Ground-state energy in 6 dimensions of matter with the Riesz repulsion 1/r⁸

Identical classical particles lie in 6 dimensions at mean density 1, with the pair energy v(r) = 1/r⁸. Bound e₀, the infimum of the energy per particle e over all periodic configurations, with any cell and any number of particles in it.

Bounds are rounded outwards (lower ones down, upper ones up). Gaps come from the printed bounds, and shares of the slack are rounded so that they add up.

The potential is a mixture of Gaussians, v = ∫ exp(−τr²) dμ with dμ = τ³ dτ/Γ(4). Each is positive and has a positive transform, so it contributes at least the larger of 0 and [(π/τ)³ − 1]/2. So split v at τ = π into the narrow part s = Γ(4, πr²)/(Γ(4) r⁸) and the wide part w, with ŵ(k) = ∫₀^π (π/τ)³ exp(−π²k²/τ) dμ. Poisson summation gives
e = b + ½ Σ n s(r) + ½ Σ m ŵ(k),
where n is the mean number of partners at distance r, m ≥ 0 is the Bragg intensity at |k| > 0 (1 for each reciprocal vector of a lattice), and transforms use exp(−2πik·x). Both sums are nonnegative, as in Onsager's argument, so e₀ ≥ b = [ŵ(0) − w(0)]/2 ≈ (16.2348 − 4.0587)/2, which rounds down to 6.0880.

The lowest six of 8 crystals, with both sums taken over all shells and their tails bounded:
crystal | first two r (n) | ½ Σ n s | first two k (m) | ½ Σ m ŵ | e, at most
E₆ | 1.29 (72), 1.825 (270) | 1.103 | 1.265 (54), 1.55 (72) | 0.456 | 7.647
E₆* | 1.265 (54), 1.55 (72) | 1.1344 | 1.29 (72), 1.825 (270) | 0.4512 | 7.674
D₆⁺ | 1.225 (32), 1.414 (60) | 1.216 | 1.225 (32), 1.414 (60) | 0.476 | 7.780
D₆ | 1.26 (60), 1.782 (252) | 1.274 | 1.122 (12), 1.375 (64) | 0.524 | 7.887
D₆* | 1.122 (12), 1.375 (64) | 1.480 | 1.26 (60), 1.782 (252) | 0.501 | 8.069
A₆ | 1.203 (42), 1.701 (210) | 1.640 | 1.089 (14), 1.406 (42) | 0.632 | 8.360

The sums can't both be small. For any radial Schwartz function g, Σ n g(r) − Σ m ĝ(k) = ĝ(0) − g(0), so g ≤ s and ĝ ≥ −ŵ give Cohn and Kumar's bound e₀ ≥ b + [ĝ(0) − g(0)]/2. One shell, the same in r and k, satisfies this identity for every cubic in x = πr² times e⁻ˣ if 2x² − 15x + 20 = 0 and n = m = eˣ/((2/3)x − 1). The larger root is x = 5.766, so r = 1.3547 and n = 112.2. A cubic can thus gain at most (112.2/2)(0.01528 + 0.006740), which rounds up to 1.24. With x = πr² and y = πk², the transform takes x, x², x³ times e⁻ˣ to 3 − y, 12 − 8y + y², 60 − 60y + 15y² − y³ times e⁻ʸ. So
g = (0.833 + 0.38x + 0.46x² − 0.0703x³) e⁻ˣ has
ĝ = (3.275 + 0.158y − 0.5945y² + 0.0703y³) e⁻ʸ.
Interval arithmetic proves both inequalities for this pair, which gains 1.221: e₀ ≥ 7.30.

Optimized polynomials, verified in the same way. Gaps are relative to the upper bound. The shells (uncertified) are the first with a weight over 0.001 in the relaxed optimum, the cheapest n, m ≥ 0 that obey Poisson's formula to that degree. No configuration need have them.
degree | r (n) | k (m) | lower bound | gap | seconds
3 | 1.355 (112) | 1.355 (112) | 7.323 | 4.2% | 0.06
7 | 1.321 (89), 2 (670) | 1.321 (89), 2 (670) | 7.482 | 2.2% | 0.09
11 | 1.316 (86.1), 1.957 (518) | 1.316 (86.1), 1.957 (518) | 7.504 | 1.9% | 0.1
19 | 1.315 (85.3), 1.943 (470) | 1.315 (85.3), 1.943 (470) | 7.510 | 1.8% | 0.2
31 | 1.315 (85.3), 1.942 (467) | 1.315 (85.3), 1.942 (467) | 7.510 | 1.8% | 0.2
So 7.510 ≤ e₀ ≤ 7.647.

On the E₆ crystal, the slack n (s − g)/2 or m (ŵ + ĝ)/2 of the last g is shared as 7.9% at r = 1.29, 14.0% at r = 1.825, 3.0% at r = 2.235, 18.4% at k = 1.265, 52.2% at k = 1.55, 1.6% at k = 2.001 and 2.9% farther out.

With the g of degree 31, Σ n (s − g) is at most twice the gap of 0.137 in any configuration at least as good as the best crystal here. For r ≤ 1.05, s − g ≥ 0.19, so a particle averages at most 1.5 partners there, where an ideal gas has 6.9.